Bosons with density-assisted hopping on the square lattice with diagonals at filling 1

Each site of the infinite square lattice with diagonals (both diagonals of every square are bonds) holds any number of bosons, n = b†b. A site has 4 side bonds and 4 diagonal bonds.
H = −Σ_side K_ij − 3 Σ_diagonal K_ij + Σ u_i, with K_ij = b_i†b_j + ¼b_i†(n_i + n_j)b_j + h.c. and u = 30n(n − 1).
Bound e, the lowest energy per site at mean density ⟨n⟩ = 1.

Bounds and percentage ranges are rounded outwards (lower ends down, upper ends up). Gaps and other percentages come from the printed numbers.

Anderson's bound writes H as a sum of overlapping cluster Hamiltonians h, each at least its lowest level. Single bonds need no chemical potential here. Each h conserves N = Σ n, so small N can be diagonalized (levels at or near the minimum are rounded down, to certified floors). For the tail of large N, h is bounded by a sum of one-site floors, since K_ij ≤ κ_i + κ_j with κ = ¾n + ½n².
A side bond has h = −K₁₂ + (1/16)(u₁ + u₂). On |1, 1⟩, |2, 0⟩ (symmetrized) it is [0, −5/2; −5/2, 15/4]. For N = 0…2 the lowest levels are 0, −1, −1.2501. For whole n the floor is 1.375n² − 2.625n ≥ 1.5n − 2.75 on each end, so h ≥ 1.5N − 5.5, which is at least −1 from N = 3 on.
A diagonal bond has 3 times the h of a side bond.
So e ≥ 2 × (−1.2501) + 2 × (−3.7503) ≥ −10.001.

For the star of bonds around a site, let h be 0.56u − 7.31n at the centre, plus the mean of 0.1u − 0.52n − 2K over its 4 side neighbours, plus the mean of 0.34u − 3.07n − 6K over its 4 diagonal neighbours. For N = 0…12 the lowest levels are 0, −8.58, −11.138, −13.091, −14.527, −15.499, −16.164, −16.627, −16.903, −16.9629, −16.735, −16.216, −15.438, and none is below −14.419 from there to N = 22. For whole n the floor is 12.8n² − 30.11n ≥ 2.2n − 19.51 on the centre, 0.5n² − 1.255n ≥ 2.2n − 5.865 on each of 4 tips and 1.8n² − 4.4425n ≥ 2.2n − 6.085 on each of 4 tips, so h ≥ 2.2N − 67.31, which is at least −16.71 from N = 23 on. The stars add up to H with u replaced by u − 10.9n, so e ≥ 10.9 − 16.9629 ≥ −6.063.

Trial states bound e from above. The best Gutzwiller product of one-site states that was found has probabilities P(0), P(1), … ≈ 0.161, 0.686, 0.145, 0.008, <0.001, … with |⟨b⟩| = 0.84. From its unrounded amplitudes, on-site energy 10.177 and hopping −15.097 give e ≤ −4.920. Products of clusters of 2 sites, holding 1/4 of the diagonal bonds, give −4.988. Those of 3 sites, holding 1/3 of the diagonal bonds, give −5.012. Those of 4 and 2 sites, holding 5/12 of the diagonal bonds, give −5.038.

In the table, a cluster's bonds first have equal weights within a class, each with its share of its ends. Then each u, n and bond gets its own weight. The chemical potential is optimized for every entry. Sectors up to the listed N are certified one by one, on symmetric states, which hold the lowest level by Perron–Frobenius. A star's rim is the bonds among its tips. A 4-clique is four mutually bonded sites, and also counts as two triangles on one bond. An asterisk means that the tail's floor is reached, so a higher N could do better. Gaps from the reweighted bounds to −5.038 are relative to T = 15.0, the size of the hopping energy in the cluster product.
clusters | sites | N ≤ | states in the largest sector | e ≥ (equal) | e ≥ (reweighted) | gap | seconds
bonds | 2, 2 | 24 | 13 | −10.001 | −10.001 | 33% | 0.1
triangles | 3 | 12 | 49 | −8.565 | −8.364* | 22% | 0.2
4-cliques | 4 | 8 | 29 | −7.932 | −7.932 | 19% | 0.04
two triangles on one bond | 4, 4, 4 | 8 | 95 | −7.809 | −7.396 | 16% | 0.5
stars | 9 | 25 | 96739 | −6.104 | −6.062 | 6.8% | 110
stars with their rims | 9 | 16 | 93831 | −6.405* | −6.257* | 8.1% | 42

Once averaged over the lattice's symmetries, a state has the same ⟨n⟩, ⟨u⟩ and ⟨K⟩ throughout each class, and reweighting exploits that. The optimum of the equally weighted stars has these uncertified averages:
part | averages | its best share of the class's u or K
α: 1 site of degree 8 | ⟨n⟩ = 1.00, ⟨u⟩ = 9.31 | 0.55
β: 4 sites of degree 1 | ⟨n⟩ = 0.99, ⟨u⟩ = 7.22 | 0.10
γ: 4 sites of degree 1 | ⟨n⟩ = 1.01, ⟨u⟩ = 8.54 | 0.35
4 side bonds α–β | ⟨K⟩ = 1.71 | 1.00
4 diagonal bonds α–γ | ⟨K⟩ = 1.91 | 1.00
After reweighting, ⟨u⟩ = 8.92 on sites, ⟨K⟩ = 1.79 on side bonds and ⟨K⟩ = 1.90 on diagonal bonds. Leaving the weights of n or of u unoptimized gives −6.074 or −6.103. With all weights free, also making equivalent sites agree on every P(n) up to n = 4 adds nothing visible. At the reweighted optimum (−6.062) the 9-site cluster has N = 9, and P(n) ≈ 0.143, 0.719, 0.133, 0.005, <0.001, … on a site of degree 8, against 0.159, 0.691, 0.143, 0.007, <0.001, … in the cluster product. Thus −6.062 ≤ e ≤ −5.038, and the Gutzwiller bound is too high by 0.78% to 7.7% of T.

With the hopping scaled by s, using reweighted two triangles on one bond:
s | e ≥ | Gutzwiller e ≤ | its largest |⟨b⟩|
1/4 | −0.341 (limited by the tail) | 0.000 | 0
1/2 | −1.597 | 0.000 | 0
3/4 | −3.999 | −1.616 | 0.72
5/4 | −11.445 | −9.005 | 0.89
As e is concave in s, the true hopping energy at s = 1 is at least (−11.445 + 5.038)/0.25 = −25.628 and at most (−5.038 + 1.597)/0.5 = −6.882.